Bounds on the magnetization curve of the spin-1/2 Heisenberg antiferromagnet on the anisotropic kagome lattice, J = (1, 1/3)

Spins 1/2 sit on the infinite anisotropic kagome lattice. Its 2D cell has three sites (A, B1, B2), and B1(0,1) is B1 shifted by (0,1) cells. Each cell's six bonds form two symmetry classes:
class 1, J₁ = 1: A–B1, A–B1(0,1), A–B2, A–B2(−1,1) (making a connected net)
class 2, J₂ = 1/3: B1–B2, B1–B2(−1,0) (making chains)
H = Σ J Sᵢ·Sⱼ − h Σ Sᶻᵢ counts each bond once, with ħ = 1. Bound the ground-state energy per site e at every h ≥ 0, and the field h* at which all spins become polarized.

Decimal bounds and ranges are rounded outwards (lower ends down, upper ends up). Gaps and the trial energy's size come from the rounded bounds.

Let c₁, c₂ be the mean of ⟨S·S⟩ over each class, and m that of ⟨Sᶻ⟩, which by site letter is m = (1/3)m(A) + (2/3)m(B). Then e = (4/3)c₁ + (2/9)c₂ − hm. A piece with total spin T has Tᶻ ≤ T, so any rising line under its levels, plotted against T, is an operator inequality in Tᶻ. Averaged over the piece's symmetry copies, it holds for these means in any state. S₁, S₂, … are a piece's spins as listed, and a sum of spins shares its letter with its quantum number.

The bond A–B1 has levels −3/4, 1/4 at T = 0, 1, so c₁ ≥ max[−3/4, m(A) + m(B) − 3/4].
The bond B1–B2 likewise gives c₂ ≥ max[−3/4, 2m(B) − 3/4].
(a) On the triangle {A, B1, B2}, T = S₁+S₂+S₃ gives S₁·S₂ + S₁·S₃ + S₂·S₃ = (1/2)T(T+1) − 9/8. Its lowest level for each T is −3/4, 3/4 at T = 1/2, 3/2, and Tᶻ averages to m(A) + 2m(B). So
  2c₁ + c₂ ≥ max[−3/4, (3/2)m(A) + 3m(B) − 3/2].
(b) On the four-arm star {A, B1, B2, B1(0,1), B2(−1,1)}, K = S₂+S₃+S₄+S₅ and T = S₁+K give S₁·K = (1/2)T(T+1) − (1/2)K(K+1) − 3/8. Its lowest level for each T is −1, −3/2, 1 at T = 1/2, 3/2, 5/2, and Tᶻ averages to m(A) + 4m(B). So
  4c₁ ≥ max[−3/2, (5/2)m(A) + 10m(B) − 21/4].

Minimizing e under these, with c₁ ≤ 1/4, c₂ ≤ 1/4, |m(A)| ≤ 1/2 and |m(B)| ≤ 1/2, gives a broken line:
h | optimal c₁, c₂ | optimal m(A), m(B) | e ≥
0 to 1 | −3/8, 0 | 1/4, 1/8 | −1/2 − (1/6)h
1 to 3 | −3/8, 1/4 | 1/12, 7/24 | −4/9 − (2/9)h
above 3 | 1/4, 1/4 | 1/2, 1/2 | 7/18 − (1/2)h
As e is concave in h, and its slope is at least −1/2, only the corners need proof, each by a positive combination of the inequalities:
  h = 0: e = (2/9)(2c₁ + c₂) + (8/9)c₁ ≥ −1/6 − 1/3 = −1/2
  h = 1: e = (1/9)(4c₁ + 2c₂ − 3m(A) − 6m(B)) + (8/9)c₁ ≥ −1/3 − 1/3 = −2/3
  h = 3: e = (4/9)(−c₂) + (1/3)(4c₁ + 2c₂ − 3m(A) − 6m(B)) ≥ −1/9 − 1 = −10/9

Trial states give upper bounds. In the cone state the spins have azimuth 0° at A, 180° at B1, 180° at B2 in every cell, and one polar angle θ. So e ≤ −(5/18) sin²θ + (7/18) cos²θ − (1/2)h cos θ, which is least at cos θ = (3/8)h, up to 1.
State 1 has A down and the rest up: c₁ = −1/4, c₂ = 1/4 and m = 1/6, so e ≤ −5/18 − (1/6)h.
State 2 has all spins up: c₁ = 1/4, c₂ = 1/4 and m = 1/2, so e ≤ 7/18 − (1/2)h.

The pieces are added one at a time below. Gaps are relative to 0.277, the size of the trial energy at h = 0. The last column is what the inequalities allow once e is at most the trial energy, before that is rounded.
h | e ≥ from bonds | with (a) | with (b) | e ≤ | gap | m over its saturated value
0 | −1.167 | −0.612 | −0.500 | −0.277 (state 1) | 81% | ≤ 0.56
0.5 | −1.167 | −0.695 | −0.584 | −0.361 (state 1) | 81% | ≤ 0.60
1 | −1.167 | −0.778 | −0.667 | −0.444 (state 1) | 81% | ≤ 0.67
1.5 | −1.195 | −0.862 | −0.778 | −0.527 (state 1) | 91% | 0.03 to 0.78
2 | −1.278 | −0.945 | −0.889 | −0.652 (cone) | 86% | 0.15 to 0.92
2.5 | −1.362 | −1.028 | −1.000 | −0.863 (cone) | 49% | 0.29 to 0.99

Above h = 3 the lower bound equals the polarized state's energy, so h* ≤ 3. The cone is lower than that state up to h = 8/3. Small tilts εu, with u = 2, −1, −1 on A, B1, B2, do better. As Σ(uᵢ − uⱼ)² is 36 and 0 by class, they change a cell's energy by ε²/2 times hΣSᵢuᵢ² − ΣJSᵢSⱼ(uᵢ − uⱼ)² = 3h − 9, which is negative for h < 3. So h* = 3 exactly.